The two lowest D levels of three bosons on a centre of charge 10, by Lehmann's method

Three identical spinless bosons of unit mass and charge −1 move around a fixed charge Z = 10. In the continuum and in atomic units, H = Σᵢ(pᵢ²/2 − 10/rᵢ) + Σᵢ<ⱼ 1/rᵢⱼ. The sector D has L = 2 and even parity, with multiplets at E₁ ≤ E₂ ≤ …. Enclose E₁ and E₂.

Bounds and ranges are rounded outwards (lower ends down, upper ends up), with c and η rounded up. Gaps and the last table's ranges come from the printed numbers.

For a large nuclear charge Z, first-order perturbation theory gives:
order as Z → ∞ | configuration | energy | at Z = 10
1 | 1s²3d | −(19/18)Z² + 0.8475Z | −97.08
2 | 1s²4d | −(33/32)Z² + 0.7502Z | −95.62
3 | 1s²5d | −(51/50)Z² + 0.7051Z | −94.95

Lehmann's method needs a proved count of the D levels below some ρ. Bazley's inequality 1/r₁₂ ≥ P(P r₁₂ P)⁻¹P gives solvable Hamiltonians below H, where P projects on pairs from a set of hydrogenic and compact Slater-type orbitals. All omitted orbitals of each l are lowered to the first of them (marked ≥) and feel no repulsion, so the lowest state that uses one is infinitely degenerate, and caps every bound.
orbitals | states | cap (core + omitted orbitals) | E₁ ≥ | E₂ ≥ | E₃ ≥
no repulsion | – | – | −105.556 | −103.125 | −102
1s, 3d–5d | 35 | S + ≥6d at −96.818 | −99.055 | −97.481 | −96.818
1s, 3d–5d + 2 compact | 55 | S + ≥6d at −95.773 | −98.011 | −96.436 | −95.773
1s, 3d–6d + 5 compact | 234 | S + ≥7d at −95.142 | −97.741 | −96.167 | −95.433
1s, 3d–6d + 14 compact | 1176 | S + ≥7d at −95.036 | −97.617 | −96.052 | −95.324
1s, 3d–8d + 25 compact | 5979 | S + ≥9d at −94.600 | −97.560 | −96.001 | −95.278

From above, 450 Gaussians exp(−Σ aᵢⱼ rᵢ·rⱼ) times (uₓ + iu_y)(vₓ + iv_y), with u and v linear in the rᵢ, projected on D, give E₁ ≤ −97.462179 and E₂ ≤ −95.90662. E₁ and E₂ are at least 1.4 apart; E₂ and E₃ are at least 0.62 apart. So exactly two levels lie below ρ = −95.278.

If (H − x)(H − ρ)/(H + c) is negative on a j-dimensional trial space, with H + c > 0, at least j levels lie between x and ρ. For normalized Ritz vectors ψᵢ with values Uᵢ, the inverse is needed only on Rᵢ = (H − Uᵢ)ψᵢ, and only from above (Goerisch). Split H into kinetic and potential energy, T + V. In this sector H ≥ −97.56, so a dilation gives 0.87T + V ≥ −97.56/0.87. Hence H + c ≥ 0.13(T + 40) for c = 117.4 ≥ 0.13 × 40 + 97.56/0.87. Heat kernels then give a matrix η ≥ ⟨Rᵢ,(T + 40)⁻¹Rⱼ⟩. As (ρ + c)/0.13 ≤ 171, level i loses about 171ηᵢᵢ/(ρ − Uᵢ) while that is well below the spacings. Otherwise a higher vector's loss can drag down the levels beneath it. The proved bounds solve the whole 2×2 problem, in ball arithmetic.
10 Gaussians (1.7 s):
  U₁ = −97.135, ‖R₁‖² = 2450, η₁₁ = 0.198, proved E₁ ≥ −112.9
  U₂ = −95.666, ‖R₂‖² = 2450, η₂₂ = 0.188, proved E₂ ≥ −106.7
30 Gaussians (4.4 s):
  U₁ = −97.442, ‖R₁‖² = 841, η₁₁ = 0.0184, proved E₁ ≥ −100.44
  U₂ = −95.880, ‖R₂‖² = 834, η₂₂ = 0.0201, proved E₂ ≥ −98.71
80 Gaussians (12 s):
  U₁ = −97.4612, ‖R₁‖² = 264, loss ≈ 171 × 9.91×10⁻⁴/2.18 = 0.078, proved E₁ ≥ −97.5407
  U₂ = −95.905, ‖R₂‖² = 254, loss ≈ 171 × 9.95×10⁻⁴/0.627 = 0.27, proved E₂ ≥ −96.170
200 Gaussians (47 s):
  U₁ = −97.46216, ‖R₁‖² = 64.5, loss ≈ 171 × 2.76×10⁻⁵/2.18 = 0.0022, proved E₁ ≥ −97.46432
  U₂ = −95.90660, ‖R₂‖² = 58.2, loss ≈ 171 × 3.35×10⁻⁵/0.629 = 0.0091, proved E₂ ≥ −95.91567
450 Gaussians (150 s):
  U₁ = −97.462179, ‖R₁‖² = 16.4, loss ≈ 171 × 1.04×10⁻⁵/2.18 = 8.2×10⁻⁴, proved E₁ ≥ −97.462990
  U₂ = −95.90662, ‖R₂‖² = 15.1, loss ≈ 171 × 1.52×10⁻⁵/0.629 = 0.0041, proved E₂ ≥ −95.91072

Lower bounds with 450 Gaussians, and gaps relative to binding energies of about 3.56 and 2.00:
method | E₁ | E₂
comparison Hamiltonian | −97.560 (2.7%) | −96.001 (4.7%)
Lehmann without the weight 1/(H + c) | −121.1 (664%) | −103.73 (391%)
one vector, ρ = the next comparison level | −97.46336 (0.033%) | −95.91072 (0.21%)
one vector, ρ = the bound just proved for the level above | −97.46329 (0.031%) | −95.91072 (0.21%)
both vectors together | −97.462990 (0.023%) | −95.91072 (0.21%)
For E₁, moving ρ from −96.001 to −95.278 by including the higher vector narrows the gap by a factor of 1.5.

The D continuum starts at the lowest S level of two bosons, which a separate calculation puts in [−93.90682, −93.90680]. The best enclosures follow, with each binding energy also written as 32/ν². The last two columns are the trial states', and uncertified.
i | Eᵢ | Eᵢ − E₁ | binding | ν | ⟨Σrᵢ⟩ | repulsion
1 | [−97.462990, −97.462179] | 0 | [3.55535, 3.55619] | [2.99973, 3.00009] | 1.62 | 7.714
2 | [−95.91072, −95.90662] | [1.5514, 1.5564] | [1.9998, 2.0040] | [3.9960, 4.0003] | 2.94 | 6.937